Stark shift of 1,1,2-trichloroethane at 2 kV/cm

Treat 1,1,2-trichloroethane (SMILES ClCC(Cl)Cl), with the dihedral H–C–C–Cl near 55°, as a rigid rotor with principal axes a, b and c, ignoring nuclear spin and any torsion or inversion (whose tunnelling can average away a component of a real dipole). Its calculated dipole (B3LYP/def2-SVPD) is 0.1 D along the a axis, 1.28 D along the b axis and 0.13 D along the c axis. With no angular momentum about the field, a state is a function of the field's direction n = (x, y, z) in the frame (a, b, c). In GHz, with its rounded rotational constants, a coupling of 0.5034 per D·kV/cm and L = −i n×∇ on the unit sphere,

H = 3.48 L_x² + 1.44 L_y² + 1.06 L_z² − 0.1x − 1.29y − 0.13z.

Bound its lowest eigenvalue E, and how well 2 kV/cm orients the dipole. All claims are about this model, not about experiment.

Bounds, including derived ones and any figure marked "at least", are rounded outwards (lower ones down, upper ones up), and the field term's minimum is rounded down. Gaps and percentages come from the printed bounds.

The field term alone gives E ≥ −1.30039. To use the kinetic energy, take Barta's bound E ≥ min Hψ/ψ with ψ = exp(k·n). The linear part of this local energy is (2.5k_x − 0.1)x + (4.54k_y − 1.29)y + (4.92k_z − 0.13)z, and the rest is −3.48(n×k)_x² − 1.44(n×k)_y² − 1.06(n×k)_z². Cancelling the linear part, with k ≈ (0.04, 0.284, 0.0264), proves E ≥ −0.286. The better choice k = (0.03, 0.25, 0.0235) has

Hψ/ψ ≈ −0.025x − 0.155y − 0.0144z − 0.067x² + 0.0159xy + 0.002xz − 0.0029y² + 0.0409yz − 0.2188z².

Add 0.221(x² + y² + z² − 1), which is zero, and complete the squares:

0.154(x + 0.05164y + 0.006594z − 0.08119)² + 0.2177(y + 0.09367z − 0.353)² + 0.0002872(z + 0.3174)² − 0.2492.

Done in exact fractions, this gives E ≥ −0.250.

From above, k = (0.04, 0.28, 0.026) has |⟨n⟩| = coth 2|k| − 1/(2|k|) = 0.1854043, with |k| = 0.2840352, and energy (0.1854043/0.2840352)(1.25·0.04² + 2.27·0.28² + 2.46·0.026² − 0.1·0.04 − 1.29·0.28 − 0.13·0.026). Hence E ≤ −0.12203.

For a convergent ladder, keep the spherical harmonics up to J, and within the rest replace the field term by its minimum, about −1.30039. That lowers H and leaves only shell J + 1 coupled; higher shells lie above 1.06(J + 2)(J + 3) − 1.30039. At J = 0 the coupled levels solve E = −0.1²/[3(1.200 − E)] − 1.29²/[3(3.240 − E)] − 0.13²/[3(3.620 − E)], and the bound is the least of all these.

J | lower | Ritz (upper) | gap/|E| | time
0 | −0.17 | 0 | 139% | 5 ms
1 | −0.1225 | −0.1213 | 0.98% | 5 ms
2 | −0.1223546 | −0.1223524 | 0.0018% | 4 ms
3 | −0.12235439 | −0.12235437 | 1.6×10⁻⁵% | 6 ms

So the exponentials miss E by 104% from below and 0.27% from above, and the ladder passes them at J = 0 and J = 2. Second-order perturbation theory, −(0.1²/2.5 + 1.29²/4.54 + 0.13²/4.92)/3 = −0.12466, is too low by at least 0.0023. Harmonic libration about the field, with quanta 1.663 and 3.003, gives half their sum less 1.30039, or 1.0326, too high by at least 1.1. Taken alone, the dipole along a gives [−0.0013329, −0.0013328], the dipole along b gives [−0.11999, −0.11998] and the dipole along c gives [−0.0011448, −0.0011447]; their sum is too low by at least 0.00010.

E is concave in the field, and its slope against the relative field is −√(0.1² + 1.29² + 0.13²)⟨cos⟩, for the angle between dipole and field. At 1.98 and 2.02 kV/cm it is at least −0.119963 and −0.124769, against at most −0.122354 midway. So (−0.119963 + 0.122354)/0.01 ≤ √(0.1² + 1.29² + 0.13²)⟨cos⟩ ≤ (−0.122354 + 0.124769)/0.01, and for 1,1,2-trichloroethane ⟨cos⟩ lies in [0.1838, 0.1858]. The last Ritz state has ⟨n⟩ = (0.025, 0.183, 0.017), uncertified, for a dipole along (0.077, 0.992, 0.1). The next eigenvalue of this H, 2.5 above E without a field, lies in [2.450469, 2.450470] by the last row's matrices, which is 2.57282 to 2.57283 above it.

Gaps and ratios use the printed bounds unless stated. Intermediate decimals and uncertified values are each rounded from full precision, but the libration estimate uses the printed ones. The comparisons with E use the table's best bounds, which are tighter than the worked exponentials'.